Cluster expansion of a lattice gas on the trillium lattice: how to share the energy among clusters

The infinite trillium lattice has sites (2,1,−1), (0,0,0), (−1,2,1), (1,−1,2), repeated with periods (4,0,0), (0,4,0) and (0,0,4), with metric R² = x² + y² + z². Each site has an occupation n = 0 or 1, and H = Σ V nᵢnⱼ + Σ W nᵢnⱼnₖ − Σ μ nᵢ, counting each pair once, with couplings labelled by symmetry class. W acts on every image of the equilateral triangle (−2,1,−1), (0,0,0), (−1,2,1) (1 per site).

class | R² | example | pairs per site
1 | 6 | (2,1,−1) to (0,0,0) | 3
2 | 14 | (0,0,0) to (3,2,1) | 6
3 | 16 | (0,0,0) to (4,0,0) | 3

Bound the ground-state energy per site, E₀, for (V₁, V₂, V₃, W, μ) = (4, 2, 3, −2, 37), (12, −5, 5, −5, 9) and (6, 1, 2, −1, 23).

With spatial averages θ = ⟨n⟩, P = ⟨nᵢnⱼ⟩ and T = ⟨nᵢnⱼnₖ⟩, the energy per site is E = 3V₁P₁ + 6V₂P₂ + 3V₃P₃ + WT − μθ. If a cluster's energy ε averages to E over its symmetry images, then E₀ ≥ min ε. Equal shares divide each coefficient by the number of such terms in the cluster. Optimized shares, from a linear program, move weight between terms that are congruent under the lattice's symmetries. Consistent marginals also allow differences of congruent products that are not in H, which average to zero too. Every bound is checked exactly on all states. The clusters need not be nested, and a site's letter also stands for its value.

sites | cluster | terms in θ, P₁, P₂, P₃, T | states up to symmetry
7 | a (1,−1,−2), b (−2,1,−1), c (2,1,−1), d (0,0,0), e (−1,−2,1), f (−1,2,1), g (1,−1,2) | 7, 9, 6, 3, 3 | 32
9 | a (2,1,−1), b (4,0,0), c (0,4,0), d (−1,2,1), e (3,2,1), f (1,−1,2), g (1,3,2), k (2,1,3), l (0,0,4) | 9, 12, 12, 3, 4 | 176
11 | a (−1,2,−3), b (1,3,−2), c (−2,1,−1), d (2,1,−1), e (−4,0,0), f (0,0,0), g (0,4,0), k (−1,−2,1), l (−1,2,1), m (−3,−1,2), o (−2,1,3) | 11, 15, 18, 6, 1 | 384

The 7-site cluster can be checked by hand. The table below lists its states up to symmetry, with their sums of the terms in θ, P₁, P₂, P₃, T, and their energies.
For (4, 2, 3, −2, 37), equal shares for (θ, P₁, P₂, P₃, T) are (−37/7, 4/3, 2, 3, −2/3), which gives ε₁ ≥ −304/21. Adding −(101/210)(a + b + c + e + f + g) + (101/35)d + (17/15)(ac + bf + eg) − (17/30)(ad + bd + cd + de + df + dg), which averages to 0, gives ε₁′ ≥ −68/5.
For (12, −5, 5, −5, 9), equal shares are (−9/7, 4, −5, 5, −5/3), which gives ε₂ ≥ −132/7. Adding (41/21)(a + b + c + e + f + g) − (82/7)d − (2/3)(ac + bf + eg) + (1/3)(ad + bd + cd + de + df + dg), which averages to 0, gives ε₂′ ≥ −13.
For (6, 1, 2, −1, 23), equal shares are (−23/7, 2, 1, 2, −1/3), which gives ε₃ ≥ −50/7. Adding (9/56)(a + b + c + e + f + g) − (27/28)d, which averages to 0, gives ε₃′ ≥ −13/2.

abcdefg | sums of its terms | 21ε₁ | 30ε₁′ | 21ε₂ | 3ε₂′ | 21ε₃ | 24ε₃′
0000000 | 0, 0, 0, 0, 0 | 0 | 0 | 0 | 0 | 0 | 0
0000001 | 1, 0, 0, 0, 0 | −111 | −173 | −27 | 2 | −69 | −75
0000011 | 2, 0, 1, 0, 0 | −180 | −286 | −159 | −11 | −117 | −126
0000101 | 2, 1, 0, 0, 0 | −194 | −272 | 30 | 14 | −96 | −102
0000110 | 2, 0, 0, 1, 0 | −159 | −256 | 51 | 19 | −96 | −102
0000111 | 3, 1, 1, 1, 0 | −200 | −295 | 3 | 16 | −102 | −105
0001000 | 1, 0, 0, 0, 0 | −111 | −72 | −27 | −39 | −69 | −102
0001001 | 2, 1, 0, 0, 0 | −194 | −222 | 30 | −24 | −96 | −129
0001011 | 3, 2, 1, 0, 0 | −235 | −312 | −18 | −24 | −102 | −132
0001101 | 3, 3, 0, 0, 1 | −263 | −318 | 136 | −4 | −88 | −116
0001110 | 3, 2, 0, 1, 0 | −214 | −282 | 192 | 6 | −81 | −108
0001111 | 4, 4, 1, 1, 1 | −241 | −318 | 193 | 11 | −52 | −71
0010011 | 3, 0, 3, 0, 0 | −207 | −339 | −396 | −39 | −144 | −153
0010100 | 2, 0, 0, 0, 0 | −222 | −346 | −54 | 4 | −138 | −150
0010101 | 3, 1, 1, 0, 0 | −263 | −385 | −102 | 1 | −144 | −153
0010110 | 3, 0, 1, 1, 0 | −228 | −369 | −81 | 6 | −144 | −153
0010111 | 4, 1, 3, 1, 0 | −227 | −348 | −234 | −12 | −129 | −132
0011011 | 4, 3, 3, 0, 0 | −234 | −342 | −171 | −39 | −87 | −111
0011100 | 3, 2, 0, 0, 0 | −277 | −372 | 87 | −9 | −123 | −156
0011101 | 4, 4, 1, 0, 1 | −304 | −408 | 88 | −4 | −94 | −119
0011110 | 4, 3, 1, 1, 0 | −255 | −372 | 144 | 6 | −87 | −111
0011111 | 5, 5, 3, 1, 1 | −240 | −348 | 40 | −4 | −37 | −50
0100111 | 4, 2, 2, 1, 0 | −241 | −334 | −45 | 13 | −108 | −108
0101111 | 5, 6, 2, 1, 2 | −268 | −354 | 194 | 16 | −23 | −34
0110101 | 4, 1, 2, 1, 0 | −269 | −408 | −129 | 3 | −150 | −156
0110110 | 4, 1, 2, 2, 0 | −206 | −318 | −24 | 18 | −108 | −108
0110111 | 5, 2, 4, 2, 0 | −205 | −297 | −177 | 0 | −93 | −87
0111101 | 5, 5, 2, 1, 1 | −282 | −408 | 145 | 11 | −58 | −74
0111110 | 5, 5, 2, 2, 1 | −219 | −318 | 250 | 26 | −16 | −26
0111111 | 6, 7, 4, 2, 2 | −204 | −294 | 146 | 16 | 34 | 35
1110111 | 6, 3, 6, 3, 0 | −141 | −186 | −225 | −3 | −36 | −18
1111111 | 7, 9, 6, 3, 3 | −126 | −180 | 147 | 21 | 126 | 144

For (4, 2, 3, −2, 37), take particles only where x − y + z ≡ 0, 2 mod 8 (8-site cell, space group R3). Its moments (θ, P₁, P₂, P₃, T) are (1/2, 1/4, 1/4, 0, 1/8), so E₀ ≤ −51/4. The table gives a lowest state of each cluster under equal shares, and its lower bounds. Gaps, in brackets, are relative to the ordering energy (a uniformly random configuration’s energy minus this one’s), −21/2 + 51/4 = 9/4. An entry “same” repeats the bound to its left.

sites | lowest state | equal | optimized | marginals
7 | 0011101 | −304/21 (77%) | −68/5 (38%) | same
9 | 011010111 | −97/6 (152%) | −103/8 (5.6%) | −51/4
11 | 11011011011 | −996/55 (238%) | −13 (11%) | −51/4

So E₀ = −51/4. On 7 sites equal shares pick 0011101, which, averaged over the cluster's symmetries, gives ⟨d⟩ = 1 but ⟨a⟩ = 1/2, although these are congruent.

For (12, −5, 5, −5, 9), take particles only where 2x + y + z ≡ 0, 5, 7 mod 8 (8-site cell, space group P4₃). Its moments are (1/2, 1/6, 1/3, 1/6, 0), so E₀ ≤ −6. Gaps, in brackets, are relative to the ordering energy, 1/8 + 6 = 49/8.

sites | lowest state | equal | optimized | marginals
7 | 0010011 | −132/7 (210%) | −13 (114%) | same
9 | 111101001 | −12 (98%) | −72/11 (8.9%) | −84/13 (7.5%)
11 | 10011011001 | −164/11 (145%) | −72/11 (8.9%) | −108/17 (5.8%)

So −108/17 ≤ E₀ ≤ −6.

For (6, 1, 2, −1, 23), take particles only at (2,1,−5), (1,3,−2), (0,0,0), (0,12,0), (−5,−2,1), (3,2,1), (1,−9,2), (1,−1,2), (−2,1,3), with periods (4,0,4), (0,4,4), (8,8,−8) (24-site cell, space group P3₁21). Its moments are (3/8, 1/12, 1/6, 0, 0), so E₀ ≤ −49/8. Gaps, in brackets, are relative to the ordering energy, −33/8 + 49/8 = 2.

sites | lowest state | equal | optimized | marginals
7 | 0110101 | −50/7 (51%) | −13/2 (19%) | same
9 | 011011001 | −149/18 (108%) | −56/9 (4.9%) | −253/41 (2.3%)
11 | 10011011001 | −116/11 (221%) | −230/37 (4.6%) | −141/23 (0.27%)

So −141/23 ≤ E₀ ≤ −49/8. On 9 sites optimized shares still allow 000010101 (1/6), 000111000 (1/6), 001010011 (1/6), 010101010 (1/6), 010111001 (1/6) and 011101010 (1/6), which give ⟨adg⟩ = 1/9 but ⟨acg⟩ = 1/18.

The linear programs for the two largest clusters took 0.07 s on 9 sites and 0.2 s on 11 sites.